When does the finite-range well r first bind in the s wave? Pointwise and averaged bounds

Take H = −∇² − g v(r) (ħ = 1, mass ½) in the continuum in three dimensions, with v(r) = r for r < 1 and v = 0 beyond. Bound states with ℓ = 0 appear at g = g₁, g₂, …. Write the radial function at zero energy as f, and bound g₁ by iterating from f₀ = 1. Compare the start 1 − r/2, and the case of ℓ = 1.

Bounds are rounded outwards (lower ones down, upper ones up), and Temple's parameter ρ is rounded down. Errors and gaps come from the printed numbers.

Let h = Gf be the bounded solution of −h″ − 2h′/r = v f on r ≤ 1 with h′(1) = −h(1), which joins on to the radial function 1/r outside. G has a positive kernel and eigenvalues 1/gⱼ, so g₁ lies between the extremes of f/Gf for any positive f (Collatz–Wielandt). Put fₙ₊₁ = Gfₙ.

v f₀ = r
f₁ = 1/3 − r³/12
f₀/f₁ has its minimum 1/(1/3) = 3 at r = 0, and has its maximum 1/(1/4) = 4 at r = 1. Indeed f₀ − 3f₁ = r³/4 ≥ 0.
v f₁ = r/3 − r⁴/12
f₂ = 7/72 − r³/36 + r⁶/504
f₁/f₂ has its minimum (1/3)/(7/72) = 24/7 ≈ 3.4286 at r = 0, and has its maximum (1/4)/(1/14) = 7/2 = 3.5 at r = 1. Indeed f₁ − (24/7)f₂ = r³(7 − 4r³)/588 ≥ 0.
v f₂ = 7r/72 − r⁴/36 + r⁷/504
f₃ = 127/4536 − 7r³/864 + r⁶/1512 − r⁹/45360
f₂/f₃ has its minimum (7/72)/(127/4536) = 441/127 ≈ 3.4724 at r = 0, and has its maximum (1/14)/(23/1120) = 80/23 ≈ 3.4783 at r = 1.

G is symmetric, so aᵢ₊ⱼ = ∫₀¹ r² v fᵢ fⱼ dr depends only on i + j, and each aₖ/aₖ₊₁ is a Rayleigh quotient above g₁.
a₀ = 1/4 = 0.25
a₁ = 1/12 − 1/84 = 1/14 ≈ 0.07142857, a₀/a₁ = 7/2 = 3.5
a₂ = 7/288 − 1/252 + 1/5040 = 23/1120 ≈ 0.02053571, a₁/a₂ = 80/23 ≈ 3.478261
a₃ = 127/18144 − 1/864 + 1/15120 − 1/589680 = 43/7280 ≈ 0.005906593, a₂/a₃ = 299/86 ≈ 3.476744
a₄ = 137/68040 − 127/381024 + 1/51840 − 1/1769040 + 1/113218560 = 5541/3261440 ≈ 0.001698943, a₃/a₄ = 19264/5541 ≈ 3.476629

Temple's inequality needs a number ρ ≤ g₂. Here Tr G = ∫₀¹ r v dr = 1/3 ≈ 0.33333, so g₁ ≤ a₁/a₂ ≤ 3.479 gives g₂ ≥ 1/(1/3 − 1/3.479) ≥ 21.7. With ρ = 21.7, g₁ ≥ (ρaₖ₊₁ − aₖ)/(ρaₖ₊₂ − aₖ₊₁) if the numerator is positive, and k = 0 gives about 1.30000/0.374196. The row for fₙ gives the extremes of fₙ₋₁/fₙ, and then Temple's lower and Rayleigh's upper bound from the unrounded moments up to a₂ₙ, each pair with its relative gap.

iterate | least ratio | greatest | gap/g₁ | Temple | Rayleigh | gap/g₁
f₁ | 3.00 | 4.00 | 29% | 3.4741 | 3.4783 | 0.12%
f₂ | 3.428 | 3.500 | 2.1% | 3.476606 | 3.4766288 | 0.00066%
f₃ | 3.4724 | 3.4783 | 0.17% | 3.476618933 | 3.476619069 | 3.9×10⁻⁶%

A validated node count gives 3.476619007 < g₁ < 3.476619009, and g₂ ≈ 44.14. Measured from the middle of that interval, the last step divided the least ratio's error by 12 and Rayleigh's by 160. Knowing g₂ ≥ 44.1 would raise Temple's bound at f₂ to 3.47661888, and cut its error from 0.00037% to 3.7×10⁻⁶%.

Starting instead from f₀ = 1 − r/2:
v f₀ = r − r²/2
f₁ = 5/24 − r³/12 + r⁴/40
f₀/f₁ has its minimum (1/2)/(3/20) = 10/3 ≈ 3.3333 at r = 1, and has its maximum 1/(5/24) = 24/5 = 4.8 at r = 0. Indeed f₀ − (10/3)f₁ = (1 − r)²(11 + 4r − 3r²)/36 ≥ 0.
v f₁ = 5r/24 − r⁴/12 + r⁵/40
f₂ = 149/2520 − 5r³/288 + r⁶/504 − r⁷/2240
f₁/f₂ has its minimum (3/20)/(97/2240) = 336/97 ≈ 3.4639 at r = 1, and has its maximum (5/24)/(149/2520) = 525/149 ≈ 3.5235 at r = 0. Indeed f₁ − (336/97)f₂ = (1 − r)²(41 + 82r + 123r² − 106r³ − 44r⁴ + 18r⁵)/11640 ≥ 0.
a₀ = 1/4 − 1/5 + 1/24 = 11/120 ≈ 0.09166667
a₁ = 5/96 − 1/48 − 1/84 + 1/120 − 1/720 = 53/2016 ≈ 0.02628968, a₀/a₁ = 924/265 ≈ 3.486792
a₂ = 149/10080 − 149/25200 − 5/2016 + 5/4608 + 1/5040 − 29/221760 + 1/53760 = 11177/1478400 ≈ 0.007560200, a₁/a₂ = 116600/33531 ≈ 3.477379
So a₁/a₂ gives g₁ ≤ 3.47738, an error of 0.022% instead of 0.048%, and f₁/f₂ lies between 3.463 and 3.524, a gap of 1.8% instead of 2.1%.

For ℓ = 1, the radial function is r f, −h″ − 4h′/r = v f with h′(1) = −3h(1), and aᵢ₊ⱼ = ∫₀¹ r⁴ v fᵢ fⱼ dr. From f₀ = 1:
v f₀ = r
f₁ = 1/9 − r³/18
f₀/f₁ has its minimum 1/(1/9) = 9 at r = 0, and has its maximum 1/(1/18) = 18 at r = 1. Indeed f₀ − 9f₁ = r³/2 ≥ 0.
v f₁ = r/9 − r⁴/18
f₂ = 1/108 − r³/162 + r⁶/972
f₁/f₂ has its minimum (1/9)/(1/108) = 12 at r = 0, and has its maximum (1/18)/(1/243) = 27/2 = 13.5 at r = 1. Indeed f₁ − 12f₂ = r³(3 − 2r³)/162 ≥ 0.
a₀ = 1/6 ≈ 0.1666667
a₁ = 1/54 − 1/162 = 1/81 ≈ 0.01234568, a₀/a₁ = 27/2 = 13.5
a₂ = 1/648 − 1/1458 + 1/11664 = 11/11664 ≈ 0.0009430727, a₁/a₂ = 144/11 ≈ 13.09091
a₃ = 19/157464 − 1/17496 + 1/104976 − 1/1574640 = 19/262440 ≈ 0.00007239750, a₂/a₃ = 495/38 ≈ 13.02632
a₄ = 211/22674816 − 19/4251528 + 1/1259712 − 1/14171760 + 1/340122240 = 473/85030560 ≈ 5.562706×10⁻⁶, a₃/a₄ = 6156/473 ≈ 13.01480
Tr G = 1/9 ≈ 0.11111 and g₁ ≤ a₁/a₂ ≤ 13.1 allow ρ = 28.7. Temple's quotient at f₂ is about 0.00113474/0.0000872522, so the moments give 13.0052 ≤ g₁ ≤ 13.0148, while f₁/f₂ lies between 12.0 and 13.50. These gaps are 0.074% and 12% of the node count's g₁ ≈ 13.01.